Quantum free energy of two quartic wells joined by a spring at T = 1

With ħ and Boltzmann's constant 1, H = (p_x² + p_y²)/2 + V on the whole plane, and V = (x − y)² + x⁴ + (1/2)y⁴. Bound F = −T ln Z, where Z = tr e^(−H/T).

Bounds are rounded outwards (lower ones down, upper ones up), and the gaps between them come from the printed numbers, unless stated otherwise.

Expanded, V = x⁴ + (1/2)y⁴ + x² − 2xy + y².

Take a Gaussian state centred at 0 with covariances [3/11, 1/11; 1/11, 4/11] in position and [10/7, −1/7; −1/7, 9/7] in momentum. By Wick, ⟨x⁴⟩ = 27/121, ⟨y⁴⟩ = 48/121, ⟨x²⟩ = 3/11, ⟨xy⟩ = 1/11 and ⟨y²⟩ = 4/11, so ⟨H⟩ = 19/14 + 27/121 + 24/121 + 3/11 − 2/11 + 4/11 = 3783/1694. The covariances' product has eigenvalues (n + ½)² = (32 − 3√5)/77, (32 + 3√5)/77, and those Bose occupations give the entropy S = Σ[(n + 1)ln(n + 1) − n ln n] ≈ 0.8236. Any state has ⟨H⟩ − TS ≥ F (Gibbs–Bogoliubov), so F ≤ 1.4096.

Oscillator states |n,m⟩ of frequencies 5/2 and 2 have ⟨H⟩ = (6/25)n² + (3/16)m² + (189/100)n + (27/16)m + 1431/800, whose lowest values are 1.789, 3.664, 3.919, 5.794, 5.914, 6.529. By Peierls's inequality their Boltzmann factors sum to at most Z, so all those with n, m ≤ 17 together give F ≤ 1.5107.

From below, V = 2x² − 2xy + (3/2)y² − 3/8 + P with P = (x² − 1/2)² + (1/2)(y² − 1/2)² ≥ 0. Dropping P lowers every level, and leaves a harmonic well with floor −3/8, Hessian [4, −2; −2, 3] and ω² = (7 − √17)/2, (7 + √17)/2. The floor plus Σ T ln(2 sinh(ω/2T)), about −0.3750 + 0.2410 + 1.0798, gives F ≥ 0.9458.

Golden–Thompson, tr e^(A+B) ≤ tr e^A e^B, puts F above its classical value: Z ≤ (T/2π) ∫e^(−V/T). The first factor is 0.15915, and interval arithmetic puts the integral at most 2.3526, so F ≥ 0.9823.

Jensen's inequality for paths about their centroid (Feynman–Hibbs) smears V with variance 1/(12T) = 1/12 into x⁴ + (1/2)y⁴ + (3/2)x² − 2xy + (5/4)y² + 19/96. The same formula then bounds Z from below, with an integral of at least 1.5618, so F ≤ 1.3921.

Another split, picked for its gap in a larger basis, is V = 5x² − 2xy + 4y² − 17/2 + P with P = (x² − 2)² + (1/2)(y² − 3)². Now keep P, and let Π project on the harmonic well's states of few quanta. The levels of ΠHΠ bound F from above. Replacing P by the smaller PΠ(ΠPΠ)⁻¹ΠP (Bazley–Fox) bounds it from below, and changes only finitely many harmonic levels, so the rest sum exactly. Gaps are relative to the estimated mean energy above V's minimum, Δ ≈ 2.30.
quanta | states | F ≥ | F ≤ | gap/Δ | time
1 | 3 | −1.118 | 1.666 | 121% | <0.01 s
2 | 6 | 0.651 | 1.466 | 35% | <0.01 s
4 | 15 | 1.357 | 1.376 | 0.83% | <0.01 s
6 | 28 | 1.3679 | 1.3690 | 0.048% | 0.01 s
8 | 45 | 1.368300 | 1.368392 | 0.0040% | 0.01 s
12 | 91 | 1.3683226 | 1.3683236 | 4.3×10⁻⁵% | 0.04 s
With 15 states the first levels lie in [1.6987, 1.6996], [3.12, 3.16], [4.18, 4.20], [4.85, 4.89], [5.98, 6.01], [6.10, 6.88]. With the first split, 45 states would leave an unrounded gap of 0.090% of Δ. That split's harmonic bound beats the first row's lower bound.

These are the bounds on F over a range of temperatures, with each simple method's parameters chosen anew.
T | harmonic: F ≥ | classical: F ≥ | 91 states | Gaussian: F ≤ | Peierls: F ≤ | Hibbs: F ≤
2 | −0.828 | −0.328 | [−0.078, −0.077] | 0.023 | 0.137 | −0.072
1 | 0.945 | 0.982 | [1.368, 1.369] | 1.410 | 1.511 | 1.393
1/2 | 1.376 | 1.071 | [1.667, 1.668] | 1.687 | 1.759 | 1.781
1/4 | 1.442 | 0.828 | [1.698, 1.699] | 1.713 | 1.776 | 2.248